The Hartree–Fock weight in triplet CaSi, from energy moments

CaSi has a bond of 2.79 Å, with z pointing from Ca to Si. Ĥ is the Coulomb Hamiltonian of 6 electrons (28 more are frozen) in 8 orbitals: 9σ² 10σ² 4π² of Hartree–Fock (ROHF) in cc-pVTZ, and the 4 virtual combinations closest to the ANO-RCC-MB space. Its rounded integrals define a finite-basis problem, not the continuum one. Energies are in mEh, with totals counted from E(ROHF) = −965.621 Eh. The spin-averaged Fock levels are 9σ −516 (84% on Si), 10σ −208 (54% on Ca), 4π −86 (91% on Si), 11σ 4 (63% on Ca), 5π 71 (91% on Ca) and 12σ 173 (67% on Ca). Percentages are uncertified weights of orbitals on atoms and, below, of vectors in excitations i → a of the ROHF determinant (only the largest are listed).

ψ is the lowest of 384 ³A₂ states (in C₂v), with energy E₀. Bound w = |⟨Φ|ψ⟩|², for the ROHF determinant Φ, from its Lanczos coefficients a_k (diagonal) and b_k, which encode its energy moments, and a sharp floor under the second level. Bounds are rounded outwards. Widths are taken from the printed bounds; other table entries, intermediate steps and diagnostics use unrounded values.

As exceptions, (V/D)², the share of the variance and the share of the slack come from the printed numbers.

The second ³A₂ level (78% 10σ → 11σ), rounded down, is β = 9. A verified Cholesky factorization of Ĥ − β plus a rank-one term proves that only ψ lies below it (this step needs the whole matrix, and is not timed below). So w is Φ's whole weight below 9. These are the heaviest excitations in ψ, each with the norm V and mean energy D of its part of ĤΦ, and the first-order weight (V/D)² (all uncertified):
excitation | coupling V | energy D | (V/D)² | weight in ψ
10σ² → 11σ² | 69 | 159 | 0.19 | 0.11
10σ → 11σ | 17 | 24 | 0.50 | 0.10
10σ 4π → 11σ 5π | 44 | 330 | 0.018 | 0.0086
10σ² → 5π² | 38 | 302 | 0.016 | 0.0055
10σ → 12σ | 3 | 200 | 0.00022 | 0.0052

Their V² make up 50% of the variance, b₁² = 129.59². With a₁ = 0, Cantelli's inequality gives w ≥ 9²/(9² + 129.59²) ≈ 0.0048. Next, a₂ = 493.25, so the Ritz values are 246.625 ∓ √(246.625² + 129.59²) = −31.97 and 525.22. As E₀ is below the first, averaging (Ĥ − 525.22)² in Φ gives w ≤ (129.59² + 525.22²)/557.19² ≈ 0.943 (Gauss). For the other side, the pivots of the Lanczos matrix minus β start from d₁ = −9, with d₂ = 493.25 − 9 + 129.59²/9 = 2350.2. Closing the chain with a* = β + b₂²/d₂ = 9 + 330.26²/2350.2 = 55.4 makes β an eigenvalue, with the levels −149.9, 9 and 689.6 (Gauss–Radau) and the lowest eigenvector (1, −1.1569, 1.8608). No spectrum with these moments has less weight below β (Chebyshev–Markov–Stieltjes), so w ≥ 1/(1 + 1.1569² + 1.8608²) ≈ 0.172.

Repeating this for 10 steps (2 ms to find a_k and b_k), the lowest levels also enclose E₀ (Lehmann, Ritz). The last column uses the uncertified w = 0.7450:
k | a_k | b_k | d_k | a* | E₀ ≥ | E₀ ≤ | w ≥ | w ≤ | width/(1 − w)
1 | 0 | 130 | −9 | −1857 | −1866.0 | 0 | 0.004 | 1 | 3.9
2 | 493 | 330 | 2350 | 55 | −150.0 | −31.9 | 0.172 | 0.943 | 3.0
3 | 806 | 533 | 751 | 387 | −84.4 | −41.3 | 0.371 | 0.895 | 2.1
4 | 1356 | 752 | 969 | 593 | −64.9 | −45.3 | 0.530 | 0.864 | 1.3
5 | 1534 | 839 | 941 | 757 | −57.9 | −47.5 | 0.624 | 0.840 | 0.85
6 | 1598 | 755 | 841 | 687 | −54.7 | −49.0 | 0.680 | 0.818 | 0.54
7 | 1290 | 591 | 603 | 589 | −53.3 | −50.2 | 0.711 | 0.796 | 0.33
8 | 1193 | 578 | 604 | 561 | −52.6 | −50.9 | 0.729 | 0.780 | 0.20
9 | 1188 | 708 | 626 | 809 | −52.25 | −51.35 | 0.737 | 0.771 | 0.13
10 | 1354 | 658 | 545 | 804 | −52.13 | −51.63 | 0.741 | 0.762 | 0.082

At k = 3, 71% of the slack is in the lower bound, whose spectrum puts 0.58 at 9. The true second level has 0.097, and the heaviest excited levels have 0.097 at 10 (78% 10σ → 11σ), 0.052 at 99 (34% 10σ² → 11σ²) and 0.019 at 245 (19% 10σ → 12σ), uncertified. Lowering β to −22 or −40 would leave w ≥ 0.059 or 0. Knowing E₀ = −52.05 would give Eckart's w ≥ 9/61.05 ≈ 0.147, and Gordon's w ≤ 1/(1 + (52.05/129.59)²) ≈ 0.862, and then [0.590, 0.810] at k = 2, [0.684, 0.788] at k = 3 and [0.717, 0.773] at k = 4.

Varying Ca–Si, with new orbitals each time:
Ca–Si | b₁ | a₂ | b₂ | β | w ≥ (Cantelli) | w at k = 2 | w later | heaviest excitation
2.40 Å | 127 | 511 | 351 | 15 | 0.013 | [0.204, 0.948] | [0.7608, 0.7641] at k = 12 | 10% 10σ → 11σ
2.79 Å | 130 | 493 | 330 | 9 | 0.004 | [0.172, 0.943] | [0.7441, 0.7491] at k = 12 | 11% 10σ² → 11σ²
3.30 Å | 124 | 473 | 287 | 12 | 0.009 | [0.232, 0.944] | [0.7615, 0.7643] at k = 13 | 8.5% 10σ² → 11σ²
3.80 Å | 118 | 459 | 255 | 16 | 0.018 | [0.306, 0.945] | [0.8292, 0.8341] at k = 11 | 5.1% 10σ² → 11σ²
4.50 Å | 115 | 438 | 233 | 22 | 0.035 | [0.391, 0.943] | [0.8815, 0.8859] at k = 8 | 5.1% 10σ² → 5π²

So w is lower at 2.79 Å than at any other value shown.